Using the spin of an open shell in a 2-RDM bound: one C=C bond and one unpaired electron of the radical C=[C]S with its H4–C1–C2–S dihedral at 180°

The radical C₂H₃S (SMILES C=[C]S, with its heavy atoms numbered from the left), turned about its C1–C2 bond so that the dihedral H4–C1–C2–S is 180° (from 170°). Bond lengths in Å: C1–C2 1.30. We keep 5 electrons in 5 localized ROHF/cc-pVDZ orbitals of the doublet, and freeze the other 26. Filled in the mean field: 1 = σ(C1–C2), 2 = π(C1–C2). Half filled: 3 = sp(C2). Empty: 4 = π*(C1–C2), 5 = σ*(C1–C2).

H = Σ h_pq E_pq + ½ Σ (pq|rs)(E_pq E_rs − δ_qr E_ps), where E_pq = a_p†a_q + b_p†b_q, and a and b annihilate up and down electrons. Our bounds are for this finite model, defined by these rounded integrals, with h_pq = h_qp, (pq|rs) = (qp|rs) = (rs|pq) and all others zero. Repulsion integrals under 4 were replaced by their mean field. All energies are in millihartree.
h11 = −3120, h22 = −2218, h33 = −2045, h44 = −1945, h55 = −1714, h13 = 40, h14 = 2, h15 = 89, h23 = −4, h24 = 106, h34 = 10, h35 = 61, h45 = 2
(11|11) = 764, (11|22) = 525, (11|33) = 463, (11|44) = 519, (11|55) = 688, (22|22) = 458, (22|33) = 387, (22|44) = 463, (22|55) = 506, (33|33) = 535, (33|44) = 418, (33|55) = 457, (44|44) = 497, (44|55) = 527, (55|55) = 676
(12|12) = 72, (13|13) = 40, (14|14) = 27, (15|15) = 138, (23|23) = 17, (24|24) = 131, (25|25) = 29, (34|34) = 24, (35|35) = 29, (45|45) = 42
(11|13) = −38, (11|15) = −15, (11|23) = −4, (11|24) = −12, (11|34) = −4, (11|35) = −27, (22|13) = −15, (22|34) = −7, (22|35) = −15, (33|13) = 33, (33|15) = −82, (33|23) = 12, (33|24) = −96, (33|34) = 8, (44|13) = −10, (44|15) = −11, (44|24) = −11, (44|35) = −12, (55|13) = −34, (55|15) = −4, (55|34) = −5, (55|35) = −20
(12|14) = −7, (12|23) = 5, (12|34) = −17, (12|45) = 50, (13|15) = −19, (13|24) = −21, (13|34) = 4, (13|35) = −16, (14|23) = −9, (14|25) = 27, (14|34) = 8, (14|45) = −5, (15|23) = −9, (15|24) = 102, (15|34) = −8, (15|35) = −23, (23|24) = −12, (23|25) = −6, (23|34) = −15, (24|34) = −9, (24|35) = −21, (34|45) = −11

How cheaply can we narrow the window on the energy E of the lowest doublet, and how much comes from its spin alone? The variational 2-RDM (two-electron reduced density matrix) lower bound, or bootstrap, is a semidefinite program. Its unknowns are the one- and two-body moments (expectation values), and it minimizes ⟨H⟩ under conditions that the true state meets. The moments that it finds, the minimizer, need not be those of any state. They can be taken real, and averaged over spin rotations. For an open shell, averaging over rotations makes the program smaller but the bound weaker. We start with the sum rules ⟨N⟩ = 5, ⟨E_pq N⟩ = 5⟨E_pq⟩ and ⟨S²⟩ = ¾, and with ⟨O†O⟩ ≥ 0 for every O that removes two electrons (the P condition), adds two (Q) or moves one (G). Our plan from the start is to take the state with Sz = S in place of the average over rotations. In the first step we compare that with some cheap conditions, and then we set a target for the gap. At each later step we try further conditions, going on to larger ones, up to a limit, if none gains much. We shortlist them by their results, and from that list keep the cheapest that meets the target, or else the cheapest that gains at least half as much as the best.

For orbital 1, say, α1 = a1†a1, β1 = b1†b1, α1′ = 1 − α1, n1 = E11, m1 = 2 − n1, S1 is its spin, and z1, s1 and d1 project on zero, single and double occupation. A configuration lists the number of electrons in each orbital. The upper bound comes from a trial state, here the lowest doublet eigenvector, at −7948.001. Its main configurations, with their weights rounded down, are 22100 95.5%, 20120 2.6%, 21110 0.67%, 11111 0.67%, 02102 0.21%, 20210 0.05%. Numbers are computed in floating point unless they are called proved. Proved bounds are rounded outwards. Unproved energies and gains can be off by 1 in their last digit, as we round them so that they add up. Working uses the printed numbers, an expectation value given without working uses the unrounded moments, and a 0 may be a small number rounded.

Step 1. P, Q and G give −7953.528, which leaves a gap of 5.527. We show a few of the moments, rounded, in units of 10⁻⁴. We mostly pick ones that differ a lot from the trial state's, or that a test below depends on.
moment | meaning | trial state | minimizer
d5 | σ*(C1–C2) doubly occupied | 26 | 41
n4 | electrons in π*(C1–C2) | 687 | 795
m1n5 | holes in σ(C1–C2) times electrons in σ*(C1–C2) | 169 | 223
S2·S4 | spin correlation of π(C1–C2) and π*(C1–C2) | −23 | 5
S2·S5 | spin correlation of π(C1–C2) and σ*(C1–C2) | 17 | 23
S4·S5 | spin correlation of π*(C1–C2) and σ*(C1–C2) | −33 | −62
E51E42 | electrons from σ(C1–C2) to σ*(C1–C2) and from π(C1–C2) to π*(C1–C2) | −1426 | −1537
Against the trial state, the minimizer changes the terms of H that move no electrons by +6.18. Among the others, it saves most on moving two electrons from σ(C1–C2) and π(C1–C2) to π*(C1–C2) and σ*(C1–C2) (−2.46), then an electron from π(C1–C2) to π*(C1–C2) (−2.34), then a pair from π(C1–C2) to π*(C1–C2) (−1.75).

To find the numbered tests, we scan thousands of simple inequalities and equations at the minimizer, and pick a few that it breaks, favouring short ones with a large estimated gain.

(1) The spin of π(C1–C2) can couple to σ*(C1–C2) only while that holds one electron, and S2·S5 is −¾ in a singlet and ¼ in a triplet. So S2·S5 ≤ ¼ s5.
⟨¼ s5 − S2·S5⟩ = ¼(64) − 23 = −7, which is impossible. The trial state gives 2. Mixing in 7/9 ≈ 78% of the trial state would repair it, so alone it can close at most that much of the gap.

(2) The spin of σ*(C1–C2) can't pair fully with σ(C1–C2) and π*(C1–C2) at once. They have spin j ≤ 1, and its product with a spin ½ is at least −(j + 1)/2. So S5·(S1 + S4) ≥ −s5.
⟨s5 + S1·S5 + S4·S5⟩ = 64 + (−36) + (−62) = −34, which is impossible. The trial state gives 9.5.

(3) An odd number of electrons in σ(C1–C2), π(C1–C2) and σ*(C1–C2) leaves a net spin. With Y = m1 + m2 − n5 − 1 and T = S1 + S2 + S5, Y + 2Tz is odd, so its square is at least 1, and averaging over rotations gives 3Y² + 4T² ≥ 3.
⟨Y²⟩ = ⟨1 − m1 − m2 + 3 n5 + 2 z1 + 2 z2 + 2 d5 + 2 m1m2 − 2 m1n5 − 2 m2n5⟩ = 10000 − 153 − 794 + 3(145) + 2(40) + 2(340) + 2(41) + 2(119) − 2(223) − 2(132) = 9858
⟨T²⟩ = ⟨¾ s1 + ¾ s2 + ¾ s5 + 2 S1·S2 + 2 S1·S5 + 2 S2·S5⟩ = ¾(73) + ¾(113) + ¾(64) + 2(−59) + 2(−36) + 2(23) = 43.5
⟨3Y² + 4T² − 3⟩ = 3(9858) + 4(43.5) − 30000 = −252, which is impossible. The trial state gives 74. So alone it can close at most 252/326 ≈ 77% of the gap.

Erdahl's T1 condition is ⟨O†O + OO†⟩ ≥ 0 for any sum O of products of three annihilators. The three-body terms cancel. T2 is like T1, but for products of a creator followed by two annihilators. Braces limit O to some orbitals. Three sets in braces give the orbitals for each of O's three factors. Doublet or quartet limits O to that spin. We can ask that a few orbitals have a positive reduced density matrix, with only the electron numbers and spins that the other orbitals can complete. Its higher moments are new unknowns, shared with any other condition on those orbitals.
A condition's cost is its number of Lagrange multipliers: one for an equation or inequality, and r(r + 1)/2 for each spin block with r rows, which makes 1000 for P, Q and G. Its least eigenvalue is that of its matrix at the current minimizer, in the moments' units, with a row for each distinct product of operators. Its gain is the rise in the bound when we add it and solve again. A density matrix has a row for each allowed state. Higher moments are chosen to make the least eigenvalue as large as possible, even where kept conditions share them.
Instead of averaging over rotations, we can take the member |ψ⟩ of the multiplet with Sz = S. Its up and down moments are then separate unknowns, the sum rules say that N↑ − 3, N↓ − 2 and S₊ = Σ a_p†b_p annihilate it, and each block has one change in Sz instead of one spin.
To search for good orbitals for a type of condition, we estimate the gains of many choices, solve with up to three of the most promising, and list the best. Other candidates may just take the orbitals of a numbered test. In all we solve with 16 conditions, and list 10.
condition | cost | least eigenvalue | gain
(1) alone | 1 | – | 0.095
(3) alone | 1 | – | 0.127
(3) for every choice of orbitals | 10 | – | 0.373
density matrix of {2,5} | 15 | −3.3 | 0.095
density matrix of {1,4,5} | 103 | −1.4 | 0.688
density matrix of {2,3,4} | 103 | −13 | 1.101
T1 on {1,2,3,4} | 220 | −127 | 1.423
T1 on {2,4}{2,4,5}{1,2,3,4} | 281 | −126 | 2.795
quartet T2 on {1,2,4,5} | 300 | −22 | 1.480
P, Q and G for Sz = S | 2795 | – | 4.136
Taking Sz = S gains most in this table, but we put a low cap on the others' cost. Adding all of T1 instead would gain 4.687 at a cost of 875. As planned, we take Sz = S from now on, and the gap falls to 1.391. We set a target of 0.3.

Step 2.
moment | meaning | trial state | minimizer
n4 | electrons in π*(C1–C2) | 687 | 727
α3 − β3 | spin density of sp(C2) | 9886 | 9872
α4 − β4 | spin density of π*(C1–C2) | 64 | 76
S1·S4 | spin correlation of σ(C1–C2) and π*(C1–C2) | 18 | 22
E51² | a pair from σ(C1–C2) to σ*(C1–C2) | −953 | −1060

The negative eigenvalues of the whole T1 matrix, over spin orbitals, add up to −182 in those units, with most weight on products of the orbitals 125 (14%), 135 (11%), 145 (9%) and 245 (8%). Those of T2 add up to −870, led by 4†15 (6%), 2†15 (4%), 5†25 (4%) and 5†15 (4%).

(4) The spin of π*(C1–C2) can couple to σ(C1–C2) only while that holds one electron. So S1·S4 ≤ ¼ s1.
⟨¼ s1 − S1·S4⟩ = ¼(75) − 22 = −3.25, which is impossible. The trial state gives 1.8.

(5) In a doublet, the spins of sp(C2) and π*(C1–C2) are correlated equally along every axis, since S3·S4 − 3 S3z S4z has spin 2, which can't couple ½ to ½.
⟨S3·S4 − 3 S3z S4z⟩ = ⟨−½ α3α4 + ½ β3α4 + ½ α3β4 − a3†b4†b3a4 − ½ β3β4⟩ = −½(344) + ½(66) + ½(320) − 24 − ½(1) = −3.5, which is impossible.

T2′ extends T2 by letting each of its two squares add its own single annihilators, on any of the same orbitals, to O. Spin-resolved P, Q and G count only the part of O|ψ⟩ whose spin equals its Sz = M ≥ 0. With O′ = [S₊, O] and O″ = [S₊, O′], its squared norm is ⟨O†O⟩ − ⟨O′†O′⟩/(2M + 2) + ⟨O″†O″⟩/(2(2M + 2)(2M + 3)). The quadrupole sum rules say that all two-body operators of spin 2 have zero expectation in a doublet. The Brillouin conditions are ⟨[H, E_pq]⟩ = 0, which holds in any eigenstate.
We solve with 18 conditions, and list 12. From a long list like this one we also drop some at random, but never the best of all.
condition | cost | least eigenvalue | gain
Brillouin conditions | 10 | – | 0.000
(4) for every choice of orbitals | 20 | – | 0.012
quadrupole sum rules | 55 | – | 0.040
T1 on {1,3,5} | 92 | −6.5 | 0.061
T2′ on {4}†{1}{5} | 92 | −5.6 | 0.011
T2′ on {1,4} | 216 | −1.5 | 0.000
T1 on {1}{2,5}{1,3,4} | 230 | −5.8 | 0.130
spin-resolved Q | 380 | −1.5 | 0.020
spin-resolved P | 380 | −3.0 | 0.036
T1 on {1,2,4}{1,2,4}{2,4,5} | 482 | −11 | 0.266
T2 on {2,4,5}†{5}{1,4,5} | 504 | −6.4 | 0.061
spin-resolved G | 1600 | −7.0 | 0.131
Nothing comes from the Brillouin conditions, since P, Q and G are the same in any orbitals, so that no rotation of the minimizer can lower its energy. We keep T1 on {1,2,4}{1,2,4}{2,4,5}, and the gap falls to 1.125.

Step 3.
moment | meaning | trial state | minimizer
n4 | electrons in π*(C1–C2) | 687 | 713
m1n5 | holes in σ(C1–C2) times electrons in σ*(C1–C2) | 169 | 188
α2 − β2 | spin density of π(C1–C2) | 36 | 44
α3 − β3 | spin density of sp(C2) | 9886 | 9870
E31E53 | electrons from σ(C1–C2) to sp(C2) and from sp(C2) to σ*(C1–C2) | 266 | 304

The negative eigenvalues of T1 add up to −110, led by 125 (12%), 145 (12%), 135 (10%) and 115 (5%).

(6) This tests the amplitude for moving an electron from σ(C1–C2) to σ*(C1–C2) with the T2′ operators u = a3†a1a5, v = b3†a5b5, w = α1′a5 and x = β3a5, writing (u,v) for ⟨u†v + vu†⟩.
(u,u) = ⟨α1α3′α5 + α1′α3α5′⟩ = ⟨α5 + α1′α3 − α1′α5 − α3α5⟩ = 71 + 61 − 58 − 60 = 14
(v,v) = ⟨β3′α5β5 + β3α5′β5′⟩ = ⟨β3 − β3α5 − β3β5 + α5β5⟩ = 68 − 7 − 4 + 30 = 87
(w,w) = ⟨α1′α5 + α1′α5′⟩ = ⟨α1′⟩ = 65
(x,x) = ⟨β3α5 + β3α5′⟩ = ⟨β3⟩ = 68
(u,v) = ⟨−a3†b5†b3a1⟩ = −27
(u,w) = ⟨a3†a1α5⟩ = 16
(u,x) = ⟨a3†a1β3⟩ = −12
(v,w) = ⟨−b5†b3α1′⟩ = 9
(v,x) = ⟨−b5†b3α5⟩ = 4
(w,x) = ⟨α1′β3⟩ = 6
For O = 6u + 2v − 2w + x, (O,O) = 36(14) + 4(87) + 4(65) + 68 + 24(−27) − 24(16) + 12(−12) − 8(9) + 4(4) − 4(6) = −76, which is impossible. The trial state gives 150.

(7) This tests the amplitude for moving an electron from σ(C1–C2) to sp(C2) with the T1 operators u = a1b1a5, v = b1a3a5, w = a1b2a4 and x = b2a4a5.
(u,u) = ⟨α1β1α5 + α1′β1′α5′⟩ = ⟨α5 + α1′β1′ − α1′α5 − β1′α5⟩ = 71 + 30 − 58 − 39 = 4
(v,v) = ⟨β1α3α5 + β1′α3′α5′⟩ = ⟨β1′ − β1′α3 − β1′α5 + α3α5⟩ = 73 − 66 − 39 + 60 = 28
(w,w) = ⟨α1β2α4 + α1′β2′α4′⟩ = ⟨α4 + α1′β2′ − α1′α4 − β2′α4⟩ = 392 + 34 − 19 − 339 = 68
(x,x) = ⟨β2α4α5 + β2′α4′α5′⟩ = ⟨β2′ − β2′α4 − β2′α5 + α4α5⟩ = 380 − 339 − 31 + 15 = 25
(u,v) = ⟨a3†a1β1′ − a3†a1α5⟩ = 2 − 16 = −14
(u,w) = ⟨a5†b1†b2a4⟩ = −13
(u,x) = ⟨−a4†b2†b1a1⟩ = −2
(v,w) = 0
(v,x) = ⟨a4†b2†b1a3⟩ = 7
(w,x) = ⟨−a5†a1β2′ + a5†a1α4⟩ = −(−14) + 7 = 21
For O = 5u + 2v + w − x, (O,O) = 25(4) + 4(28) + 68 + 25 + 20(−14) + 10(−13) − 10(−2) + 4(0) − 4(7) − 2(21) = −155, which is impossible. The trial state gives 43. So alone it can close at most 155/198 ≈ 78% of the gap.

A triangle inequality says that the probabilities of an occupation pattern on three spin orbitals and of its opposite have a nonnegative sum.
We solve with 21 conditions, and list 12.
condition | cost | least eigenvalue | gain
(7) alone | 1 | – | 0.075
(6) with any coefficients | 10 | −1.7 | 0.008
(7) with any coefficients | 10 | −4.7 | 0.089
quadrupole sum rules | 55 | – | 0.062
T1 on {1,3,5} | 92 | −3.2 | 0.033
spin-resolved P | 380 | −1.7 | 0.033
spin-resolved Q | 380 | −2.1 | 0.029
all triangle inequalities | 480 | 1.7 | 0.000
T1 on {1,5}{1,2,3}{2,3,5} | 526 | −4.0 | 0.174
T1 on {1,2,3,5} | 620 | −4.0 | 0.195
T1 on {1,5}{1,2,3}{1,2,4,5} | 1422 | −7.3 | 0.607
spin-resolved G | 1600 | −5.3 | 0.103
The last addition has raised the gain of the quadrupole sum rules from 0.040 to 0.062. We keep T1 on {1,5}{1,2,3}{1,2,4,5}, and the gap falls to 0.518.

Step 4.
moment | meaning | trial state | minimizer
s3 | sp(C2) singly occupied | 9981 | 9975
m2n4 | holes in π(C1–C2) times electrons in π*(C1–C2) | 1218 | 1237
α2 − β2 | spin density of π(C1–C2) | 36 | 41
α3 − β3 | spin density of sp(C2) | 9886 | 9876
E51E42 | electrons from σ(C1–C2) to σ*(C1–C2) and from π(C1–C2) to π*(C1–C2) | −1426 | −1460
Against the trial state, the minimizer changes the terms of H that move no electrons by +0.98. Among the others, it saves most on moving two electrons from σ(C1–C2) and π(C1–C2) to π*(C1–C2) and σ*(C1–C2) (−0.58), then a pair from σ(C1–C2) to σ*(C1–C2) (−0.34), then a pair from π(C1–C2) to π*(C1–C2) (−0.25).

The negative eigenvalues of T1 add up to −39, led by 135 (9%), 124 (8%), 245 (8%) and 224 (8%). Those of T2 add up to −189, led by 4†24 (6%), 2†24 (5%), 4†15 (4%) and 2†14 (4%).

(8) This tests the amplitude for moving two electrons from π(C1–C2) and π*(C1–C2) to σ(C1–C2) and σ*(C1–C2) with the T1 operators u = a2b2a4, v = b1a2a5, w = b2a3a4 and x = b1a3a4.
(u,u) = ⟨α2β2α4 + α2′β2′α4′⟩ = ⟨α4 + α2′β2′ − α2′α4 − β2′α4⟩ = 4
(v,v) = ⟨β1α2α5 + β1′α2′α5′⟩ = ⟨α5 + β1′α2′ − β1′α5 − α2′α5⟩ = 52
(w,w) = ⟨β2α3α4 + β2′α3′α4′⟩ = ⟨β2′ − β2′α3 − β2′α4 + α3α4⟩ = 51
(x,x) = ⟨β1α3α4 + β1′α3′α4′⟩ = ⟨β1′ − β1′α3 − β1′α4 + α3α4⟩ = 303
(u,v) = ⟨−a5†b1†b2a4⟩ = 12
(u,w) = ⟨a3†a2β2′ − a3†a2α4⟩ = −7
(u,x) = ⟨−a3†b1†b2a2⟩ = −14
(v,w) = 0
(v,x) = ⟨a3†a4†a5a2⟩ = 25
(w,x) = ⟨−b2†b1 + b2†b1α3 + b2†b1α4⟩ = −5
For O = 15u − 4v + 2w + x, (O,O) = 225(4) + 16(52) + 4(51) + 303 − 120(12) + 60(−7) + 30(−14) − 16(0) − 8(25) + 4(−5) = −261, which is impossible. The trial state gives 125. So alone it can close at most 261/386 ≈ 68% of the gap.

We solve with 19 conditions, and list 12.
condition | cost | least eigenvalue | gain
(8) alone | 1 | – | 0.005
(8) with any coefficients | 10 | −1.0 | 0.005
quadrupole sum rules | 55 | – | 0.023
spin-resolved P | 380 | −0.47 | 0.002
spin-resolved Q | 380 | −0.53 | 0.003
T1 on {2,4}{2,4,5}{3,4,5} | 440 | −0.98 | 0.009
all triangle inequalities | 480 | 0.41 | 0.000
T1 on {1,2,3,5} | 620 | −0.72 | 0.001
spin-resolved G | 1600 | −0.87 | 0.027
T2′ on {1,2,3} | 1896 | 0.40 | 0.000
all of T1 | 2660 | −4.5 | 0.273
T2 on {1,2,3,4,5}†{2,4}{1,2,4} | 3320 | −0.99 | 0.004
The last addition has cut the gain of T1 on {1,2,3,5} from 0.195 to 0.001. We keep all of T1, and the gap falls to 0.245.

That meets the target. All three spin-resolved conditions and the quadrupole sum rules, in place of our additions, would leave 1.146. Leaving out each addition in turn would lose 0.000, 0.000 and 0.273. So T1 on {1,5}{1,2,3}{1,2,4,5}, the costliest that the target can spare, could now be dropped, which would save 1422 and leave a gap of 0.245. For comparison, P, Q and G for Sz = S would leave 0.012 with all of T2′ at a cost of 36960.

For the conditions that we kept, the Lagrange multipliers write H as a constant plus terms with nonnegative expectation values (a sum-of-squares certificate, too long to print). Rounding them and the trial state, checking in exact arithmetic and rounding the result outwards proves −7948.247 ≤ E ≤ −7948.001.
Evaluating the certificate in the trial state shows where the remaining gap is, rounded so as to add up: 0.021 in P, 0.009 in Q, 0.183 in G and 0.032 in all of T1. The other conditions have under 0.001 each.